Two qubits with XX coupling, and one mode with transverse coupling

With Pauli matrices X, Y, Z and an untruncated oscillator a, in units of a's quantum,
H = 0.5(Z₁ + Z₂) − 0.5X₁X₂ + a†a + X₁(a + a†).
Bound the ground energy E from below, by sums of squares and by constraints on the ground state's moments.

Bounds are rounded outwards (lower ones down, upper ones up). Gaps and percentages come from the printed numbers, unless stated otherwise.

H is real and commutes with Z₁Z₂(−1)^(a†a). A Ritz state with up to 12 quanta gives E ≤ −1.82340216, which is S ≈ 0.705 below the uncoupled level at −1.118. Dropping the square A†A with A = X₁ + a leaves −1 + 0.5(Z₁ + Z₂) − 0.5X₁X₂, so E ≥ −2.1181, a gap of 0.42 S.

Any other squares A†A may be dropped too, if what remains acts on the qubits alone. Letting A combine a, a† and qubit operators of the same symmetry gives −1.9017, closing 73% of that gap. Further terms in A, the best pair first, with the runners-up in brackets:
Z₁Z₂a and Z₁Z₂a†: −1.8474, 92% closed (in their place, the pair with Z₁a would reach about −1.8565 and that with Y₁Y₂a −1.8574).
X₁X₂a and X₁X₂a†: −1.8463, 92% closed (in their place, the pair with Y₁Y₂a would reach about −1.8463 and that with Z₁a −1.8467).
Z₂a and Z₂a†: −1.8453, 93% closed (in their place, the pair with iX₁Y₂a would reach about −1.8453 and that with iY₁X₂a −1.8453).

Pruned and rounded, such a certificate is H = R + Σ Qᵢⱼvᵢ†vⱼ, with Q positive semidefinite and given by its lower triangle:
v = (X₁, X₂, iY₁Z₂, iZ₁Y₂, a, a†, X₁X₂a, Z₁Z₂a, Z₁Z₂a†),
Q = [0.439; −0.036, 0.302; 0.246, −0.09, 0.441; −0.072, 0.076, −0.053, 0.037; 0.289, 0.017, 0.033, −0.016, 0.315; 0.063, −0.024, 0.063, −0.024, 0, 0.026; 0.015, 0.295, −0.015, 0.058, 0, 0, 0.317; 0.035, −0.017, 0.29, 0.016, −0.025, 0, 0, 0.316; 0.063, −0.024, 0.063, −0.024, 0, 0.025, 0, 0, 0.026].
Expanding reproduces H's terms with oscillators, here up to adjoints:
X₁a: 0.289 + 0.063 + 0.295 + 0.29 + 0.063 = 1
a†a: 0.315 + 0.026 + 0.317 + 0.316 + 0.026 = 1
X₂a: 0.015 + 0.017 − 0.024 + 0.016 − 0.024 = 0
iY₁Z₂a: −0.035 + 0.063 − 0.033 + 0.063 − 0.058 = 0
iZ₁Y₂a: 0.017 − 0.024 + 0.015 + 0.016 − 0.024 = 0
Z₁Z₂a†a: −2·0.025 + 2·0.025 = 0
What remains is R = −1.271 + 0.5(Z₁ + Z₂) − 0.322X₁X₂ + 0.324Y₁Y₂ + 0.594Z₁Z₂, whose lowest eigenvalue gives E ≥ −1.868. This short version closes 85% of the first gap.

Allowing every A that is linear in the oscillator is the same as minimizing ⟨H⟩ over moments of degree 2 with all ⟨A†A⟩ ≥ 0, and gives −1.8453. An eigenstate also has ⟨[H, O]⟩ = 0, which that optimum violates. Of the most violated cases, these four gain most, with shares from unrounded bounds:
[H, X₁Z₂a] = −Z₂ + iY₂a − X₁Z₂a + iY₁Z₂a has the mean −0.095. Imposed alone, it closes 41% of what is left.
[H, iX₁Y₂a†a] = i(Y₂a − Y₂a†) + Z₂a†a + X₁X₂a†a − Y₁Y₂a†a has the mean −0.15. Imposed alone, it closes 24% of what is left.
[H, X₁a] = −1 − X₁a + iY₁a has the mean 0.060. Imposed alone, it closes 15% of what is left.
[H, Z₁X₂a] = −iY₁X₂ + iY₁a − Z₁X₂a + iZ₁Y₂a − 2i(Y₁X₂a² + Y₁X₂a†a) has the mean −0.074. Imposed alone, it closes 6.5% of what is left.
A ground state has ⟨O†[H, O]⟩ ≥ 0 as well, since O cannot lower its energy. One case limits the fourth moment:
O = a²: ⟨2X₁a†²a + 2a†²a²⟩ ≤ 0.

In the table O runs over the products whose commutator fits the degree, and ⟨Oᵢ†[H, Oⱼ]⟩ is a positive matrix.
constraints | moments | lower bound | gap/S | time
degree 2: squares | 27 | −1.8453 | 0.031 | 10 ms
and [H, O] | 27 | −1.8281 | 0.0067 | 20 ms
and O†[H, O] | 27 | −1.8234033 | 1.6e-6 | 60 ms
degree 4: squares alone | 65 | −1.8453 | 0.031 | 40 ms
and O†[H, O] for O = a² | 65 | −1.8253 | 0.0027 | 30 ms
and [H, O] | 65 | −1.82386 | 6.5e-4 | 30 ms
and O†[H, O] | 65 | −1.82340299* | 1.2e-6 | 0.2 s
*Proved, but the solver was too inaccurate to tell whether these constraints give more.
Squares of degree 4 alone gain nothing, as their quartic terms cannot cancel. The solver's residuals are bounded with the ground state's ‖aᵏψ‖ ≤ 1, which follows from taking those powers for O. Maximizing ⟨H⟩ under the last row's constraints gives E ≤ −1.8234010 with no trial state.

With ⟨H⟩ held below the Ritz bound, the sixth row encloses these moments of the equal mixture of ground states:
moment | first row's optimum (uncertified) | proved
⟨Z₁⟩ | −0.384 | [−0.373, −0.368]
⟨Z₂⟩ | −0.787 | [−0.771, −0.769]
⟨X₁X₂⟩ | 0.609 | [0.621, 0.624]
⟨X₁a⟩ | −0.882 | [−0.849, −0.845]
⟨a²⟩ | 0.882 | [0.845, 0.849]
⟨a†a⟩ | 0.808 | [0.750, 0.756]